Beyond T2 with three-electron density matrices: acetaldehyde oxide (CH₃CHOO) with its C1–C2–O1–O2 dihedral at 90°, (6e, 6o)

The model geometry is Cs, with these bond lengths in Å: C1–C2 1.47; C2–O1 1.26; O1–O2 1.32; C1–H1, C1–H2 1.10; C1–H3 1.09; C2–H4 1.09. Angles: O1–C2–C1 120°, O2–O1–C2 118°, H4–C2–C1 126°, H3–C1–C2 112°, H1–C1–C2 109°. Dihedrals: H1–C1–C2–O1 57°, O2–O1–C2–C1 0°, O1–C2–C1–H3 180°, H4–C2–C1–H3 0°. From there the two halves turn rigidly about C2–O1, until the dihedral C1–C2–O1–O2 is 90°. H is the Coulomb Hamiltonian of 6 electrons in the 6 natural orbitals of a singlet CASSCF/6-31G solution, with 13 inner orbitals kept full. This finite model is defined by its integrals in double precision, and its lower bounds say nothing about the continuum.

Orbitals (main atomic weights):
1: σ(C2–O1, O1–O2); O1 2p 53%, O1 2s 23%
2: σ(C2–O1, O1–O2); O1 2p 54%, O2 2p 23%
3: π(C2–O1); O1 2p 69%, C2 2p 22%
4: π*(C2–O1); C2 2p 57%, O1 2p 22%, non-valence 16%
5: σ*(C2–O1, O1–O2); O1 2p 33%, O2 2p 30%, C2 2p 14%, non-valence 10%
6: σ*(C2–O1, O1–O2); C2 2p 22%, O2 2p 19%, O1 2s 15%, non-valence 26%

The determinant Φ with occupations |222000⟩ lies at −227.4204 hartree. E is H's lowest singlet eigenvalue, in millihartree (mEh) from there, and −E will be called the correlation energy. How much of the gap that the two-electron conditions leave do the four three-electron conditions close, and which of them matter?

Energy bounds are rounded outwards (lower ones down, upper ones up). The gaps and percentages that follow come from the printed numbers, except the last sentence's shares, which are rounded to add up to 100%.

⟨H⟩ is linear in the one- and two-electron density matrices (the moments), so its minimum under conditions that every state obeys is a lower bound, here certified in interval arithmetic. The minimizing moments are called the optimum. With annihilators a, occupations n = a†a and their total N, ⟨B†B⟩ ≥ 0 for any linear combination B of monomials aa (D), a†a† (Q) or a†a (G). For aaa (T1) or a†aa (T2), the three-electron terms cancel in ⟨B†B + BB†⟩ ≥ 0. The moments are spin-invariant, and obey the sum rules ⟨X(N − 6)⟩ = ⟨XS_z⟩ = 0 for X = 1 or a†a.

Full CI (175 singlet functions) gives a state Ψ with the leading weights |222000⟩ 0.956, |220200⟩ 0.013, |211110⟩ 0.0082, |121101⟩ 0.0059, |112011⟩ 0.0050, |202020⟩ 0.0045. Ψ proves E ≤ −102.4069 and is numerically exact, so a lower bound's gap to that is its own slack. With two-electron moments alone:
conditions | E ≥ | gap | gap over −E | seconds
DQG | −108.10 | 5.6931 | 5.6% | 0.1
DQG+T1 | −104.341 | 1.9341 | 1.9% | 0.3
DQG+T1+T2 | −102.740 | 0.3331 | 0.33% | 1.6

T1 and T2 each ask only that a sum of two squares be positive. With three-electron moments as further unknowns, each square can be held positive alone: ⟨B†B⟩ ≥ 0 for B of type aaa (D3) and a†a†a† (Q3), which add up to T1, and a†aa (E3) and a†a†a (F3), which add up to T2. The sum rules, now also with X = a†a†aa, tie the 20 electron triples to the 15 pairs. The unknowns grow from 372 to 3,067, and the new conditions are matrices of these sizes.
operators | size
D3, Q3, spin 1/2 | 70
D3, Q3, spin 3/2 | 20
E3, F3, spin 1/2 | 216
E3, F3, spin 3/2 | 90

Each line below adds some of them to DQG+T1+T2. An eigenvalue is the least value of a condition's mean square over B with coefficients of norm 1, and the last column has those below −10⁻⁵ of the conditions left out, at the optimum found. That optimum is uncertified. Its three-electron moments do not enter ⟨H⟩ and need not be unique, so one violated inequality can sometimes be mended at no cost, even where the whole condition cannot.
added | E ≥ | gap over −E | share of the DQG+T1+T2 gap closed | seconds | eigenvalues
D3 and Q3 | −102.740 | 0.33% | 0% | 21 | E3 −0.0027, F3 −0.0029
E3 | −102.4332 | 0.026% | 92% | 24 | Q3 −0.00008, F3 −0.00013
F3 | −102.4351 | 0.028% | 92% | 24 | D3 −0.00005, E3 −0.00012
E3 and F3 | −102.4139 | 0.0068% | 98% | 27 | –
all four | −102.4137 | 0.0066% | 98% | 29 | –

With D3 and Q3, the optimum violates F3, for example on orbitals 1, 2 [σ(C2–O1, O1–O2)], 4 [π*(C2–O1)] and 5, 6 [σ*(C2–O1, O1–O2)]. Take B₁ = a†₂↑a†₄↑a₅↑, B₂ = a†₂↓a†₄↑a₅↓, B₃ = a†₁↑a†₄↑a₆↑ and B₄ = a†₁↓a†₄↑a₆↓.
rounded mean of | Ψ | optimum
B₁†B₁ = (1−n₂↑)(1−n₄↑)n₅↑ = n₅↑ − n₂↑n₅↑ − n₄↑n₅↑ + n₂↑n₄↑n₅↑ | 0.009498 | 0.009687
B₂†B₂ = (1−n₂↓)(1−n₄↑)n₅↓ | 0.008298 | 0.008430
B₃†B₃ = (1−n₁↑)(1−n₄↑)n₆↑ | 0.007255 | 0.007418
B₄†B₄ = (1−n₁↓)(1−n₄↑)n₆↓ | 0.006039 | 0.006182
B₁†B₂ = −(1−n₄↑)a†₂↓a†₅↑a₅↓a₂↑ | 0.003558 | 0.003425
B₁†B₃ = −(1−n₄↑)a†₁↑a†₅↑a₆↑a₂↑ | 0.007253 | 0.007571
B₁†B₄ = −(1−n₄↑)a†₁↓a†₅↑a₆↓a₂↑ | 0.003935 | 0.003973
B₂†B₃ = −(1−n₄↑)a†₁↑a†₅↓a₆↑a₂↓ | 0.004192 | 0.004266
B₂†B₄ = −(1−n₄↑)a†₁↓a†₅↓a₆↓a₂↓ | 0.006064 | 0.006245
B₃†B₄ = −(1−n₄↑)a†₁↓a†₆↑a₆↓a₁↑ | 0.002937 | 0.002910
For B = 6B₁ + 6B₂ − 7B₃ − 7B₄, the last column gives ⟨B†B⟩ = 36×0.009687 + 36×0.008430 + 49×0.007418 + 49×0.006182 + 72×0.003425 − 84×0.007571 − 84×0.003973 − 84×0.004266 − 84×0.006245 + 98×0.002910 = −0.002228, against 0.034768 in Ψ. T2 lets this pass, because the optimum's ⟨BB†⟩ is about 3.0, which makes up for it. Imposing this 4×4 block alone gains next to nothing.

The optima can be compared with Ψ. In this selection, n with no arrow counts both spins, and S is an orbital's spin.
rounded mean of | Ψ | all four | DQG+T1+T2 | DQG
n₁ | 1.981 | 1.981 | 1.981 | 1.978
n₂ | 1.974 | 1.974 | 1.973 | 1.971
n₃ | 1.956 | 1.956 | 1.956 | 1.952
n₄ | 0.044 | 0.044 | 0.044 | 0.048
n₅ | 0.025 | 0.025 | 0.025 | 0.028
n₆ | 0.020 | 0.020 | 0.021 | 0.022
a†₄↑a†₄↓a₃↓a₃↑ | −0.116 | −0.116 | −0.116 | −0.122
a†₅↑a†₅↓a₂↓a₂↑ | −0.069 | −0.069 | −0.069 | −0.071
a†₆↑a†₆↓a₁↓a₁↑ | −0.056 | −0.056 | −0.057 | −0.065
S₃·S₄ | −0.010 | −0.010 | −0.010 | −0.009
S₂·S₅ | −0.008 | −0.008 | −0.008 | −0.008

So −102.4137 ≤ E ≤ −102.4069. The three-electron conditions divide the gap by about 0.3331/0.0068 = 49, for 18 times the run time. What is left is the sum of the certificate's squares in Ψ. In the one found, before rounding, F3 holds 52%, E3 holds 46% and the others 2%.